Temple and Schur bounds for Fe₄ as a sulfide-bridged cubane

All 4 sites are Fe²⁺ (s = 2). H = Σ J Sᵢ·Sⱼ over 6 bonds (model values, cm⁻¹):
J = 150 on 1–3, 3–4
J = 130 on 1–4
J = 50 on 1–2
J = 45 on 2–3
J = 40 on 2–4
Bound E(S), the lowest energy of total spin S, and find the ground state's spin.

Bounds are rounded outwards (lower ones down, upper ones up), and the squared elements w and the terms of Schur's sum are rounded up. Errors and differences come from the printed numbers.

With S(…) summing spins, H is H₀ = 130 S₁·S₄ + 150 S(1,4)·S₃ + 45 S(1,3,4)·S₂ plus V = 5 S₁·S₂ − 5 S₂·S₄. If S(1,4) and S(1,3,4) have spins a and b, H₀ has Kambe's levels ε = −10 a(a+1) + 52.5 b(b+1) + 22.5 S(S+1) − 1365. Piece by piece,
  5 S₁·S₂ ≥ −5×2×(2 + 1) = −30
  −5 S₂·S₄ ≥ −5×2×2 = −20
So V ≥ −30 − 20 = −50.

By Weyl, a sector's nth level is at least its nth ε − 50; ρ is this bound for n = 2. Its first Kambe state has ⟨H⟩ = η ≥ E, where each bond of V adds J × projection factors × the dot product of the groups it joins. V's squared elements w to other states follow from 6j symbols, and only nonzero ones are listed. Temple gives E ≥ η − Σw/(ρ − η) if η < ρ. The Schur complement gives E ≥ L if L < ρ and Σ w/(ε − 50 − L) ≤ η − L.

S = 1, 12 multiplets: (a, b) = (3, 1) at ε = −1335, (2, 1) at −1275, (1, 1) at −1235, (4, 2) at −1205, …
  η = −1335 + 5×(−3) − 5×(−3) = −1335, and ρ = −1325.
  To (2, 1) at −1275: w = (5 + 5)²×18/5 = 360
  To (4, 2) at −1205: w = (5 + 5)²×81/70 < 115.72
  To (2, 2) at −1065: w = (5 + 5)²×18/175 < 10.286
  Temple: E ≥ −1335 − 486.006/10 ≥ −1383.61.
  Schur: L = −1350.42 works, as 360/25.42 + 115.72/95.42 + 10.286/235.42 ≤ 14.1621 + 1.2128 + 0.0437 = 15.4186 ≤ 15.42.

S = 2, 16 multiplets: (a, b) = (2, 0) at ε = −1290, (3, 1) at −1245, (2, 1) at −1185, (1, 1) at −1145, …
  η = −1290 + 0 + 0 = −1290, and ρ = −1295.
  To (3, 1) at −1245: w = (5 + 5)²×24/5 = 480
  To (1, 1) at −1145: w = (5 + 5)²×21/5 = 420
  Temple fails, as η ≥ ρ.
  Schur: L = −1316.16 works, as 480/21.16 + 420/121.16 ≤ 22.685 + 3.467 = 26.152 ≤ 26.16.

S = 0, 5 multiplets: (a, b) = (4, 2) at ε = −1250, (3, 2) at −1170, (2, 2) at −1110, (1, 2) at −1070, …
  η = −1250 + 5×(5/6)×(−6) − 5×(5/6)×(−6) = −1250, and ρ = −1220.
  To (3, 2) at −1170: w = (5 + 5)²×9/7 < 128.6
  Temple: E ≥ −1250 − 128.6/30 ≥ −1254.29.
  Schur: L = −1253.81 works, as 128.6/33.81 ≤ 3.804 ≤ 3.81.

Diagonalization certifies −1341.9461 ≤ E(1) ≤ −1341.9460. Errors from that upper end, relative to η − E ≈ −1335 + 1341.946 = 6.946, with Schur and Ritz keeping the lowest Kambe states exactly:
  Weyl: ≥ −1385 (620%)
  Temple: ≥ −1383.61 (600%)
  1 state: ≥ −1350.42 (122%), ≤ −1335 (100%)
  2 states: ≥ −1342.95 (14%), ≤ −1340.49 (21%)
  3 states: ≥ −1342.38 (6.2%), ≤ −1341.06 (13%)
  5 states: ≥ −1341.9485 (0.036%), ≤ −1341.912 (0.49%)
  9 states: ≥ −1341.9461 (<0.01%), ≤ −1341.9460 (<0.01%)
With the true second level, about −1284.092, in place of ρ, Temple's formula would give −1335 − 486.006/50.908 ≈ −1344.55, an error of 37%.

For other spins Weyl gives E(3) ≥ −1160 from (3, 1), E(4) ≥ −850 from (4, 2), E(5) ≥ −310 from (4, 3), and no less for the rest. So S = 1 is lowest, by between −1316.16 + 1341.946 = 25.786 and −1290 + 1341.9461 = 51.9461 cm⁻¹.